The one-dimensional soft-Coulomb model of Be⁺

Three electrons on a continuous line repel by w(r) = 1/√(r² + 0.5625), in atomic units. A nucleus of charge 4 attracts each with v(x) = −4/√(x² + 0.5625). E is the lowest doublet, and E′ the lowest quartet.

Bounds, including those on v and orbital energies, are rounded outwards (lower ones down, upper ones up). Gaps come from the printed numbers.

Cutting the line at ±12 with Neumann conditions can only lower E, and v ≥ −0.333 outside. With one, two or three electrons out there, their repulsion dropped and the rest bounded as below, the energy is at least −7.264 − 0.333 = −7.597, −4.153 − 2 × 0.333 = −4.819 or −3 × 0.333 = −0.999. So a lower bound for |x| < 12 holds on the whole line, up to −7.597.

At the nucleus, v(0) = −16/3. Inside the cuts, orbitals 1 to 8 have energies of at least −4.153, −2.417, −1.546, −1.057, −0.765, −0.577, −0.454, −0.377. Dropping w gives E ≥ −2 × 4.153 − 2.417 = −10.723.

A preliminary trial state gives E ≤ −8.24. Bazley's inequality w ≥ P[P(w + c)⁻¹P]⁻¹P − c holds for any projection P and shift c > 0. If P keeps the orbital products with energy under the cutoff −8.24 + 3c, all others stay at or above −8.24, and a finite matrix gives the bound. Projected singly, the pairs in the orbitals (1,1,2), even or odd under exchange, would trade means for harmonic means:
pair | number | ⟨w⟩ | 1/⟨1/(w + 0.1)⟩ − 0.1
(1,1) even | 1 | 1.058 | 0.996
(1,2) odd | 1.5 | 0.828 − 0.122 ≈ 0.706 | 0.647
(1,2) even | 0.5 | 0.828 + 0.122 ≈ 0.950 | 0.855
First order is about −10.723 + 1.058 + 1.5 × 0.706 + 0.5 × 0.950 ≈ −8.131. The cutoff −7.94 keeps 15 doublets and gives −8.305. The best trial state's main configurations in the first eight orbitals have these uncertified weights.
orbitals | energy | in that matrix's lowest state | in the best trial state (hard-wall orbitals)
(1,1,2) | −2 × 4.153 − 2.417 = −10.723 | 0.9324 | 0.9164
(1,1,4) | −2 × 4.153 − 1.057 = −9.363 | 0.0531 | 0.0637
(1,2,3) | −4.153 − 2.417 − 1.546 = −8.116 | 0.0118 | 0.0143
(1,1,6) | −2 × 4.153 − 0.577 = −8.883 | 0.0017 | 0.0021
(1,1,8) | −2 × 4.153 − 0.377 = −8.683 | 0.0004 | 0.0007
(1,2,5) | −4.153 − 2.417 − 0.765 = −7.335 | left out | 0.0007
all others | – | 0.0006 | 0.0021

Rayleigh–Ritz with walls at ±12 gives upper bounds, and gaps are relative to w's effect, 2.48.
c | cutoff | Neumann states | lower | upper | gap | time
0.1 | −7.94 | 15 | −8.305 | −8.234 | 2.9% | 60 ms
0.5 | −6.74 | 37 | −8.264 | −8.238 | 1.0% | 70 ms
1 | −5.24 | 105 | −8.252 | −8.240 | 0.48% | 0.11 s
2 | −2.24 | 622 | −8.2448 | −8.2423 | 0.10% | 0.38 s
So −8.2448 ≤ E ≤ −8.2423. Removing electrons in turn (the least spin is lowest, by Lieb–Mattis) leaves Be²⁺ in [−7.26389, −7.26384], costing 0.97841 to 0.98096, then Be³⁺ in [−4.15236, −4.15235], costing 3.11148 to 3.11154.

The same method encloses the other state.
state | bound without w (inside the cuts) | main orbitals and weight | lower | upper | minus E
lowest quartet | −8.116 | (1,2,3), 86% | −6.48539 | −6.48492 | [1.75691, 1.75988]

Heavier nuclei give:
nuclear charge | E | E′ − E
5 | [−11.2811, −11.2780] | [2.3362, 2.3417]
6 | [−14.4206, −14.4192] | [2.88490, 2.88730]
8 | [−20.9131, −20.9113] | [3.8925, 3.8959]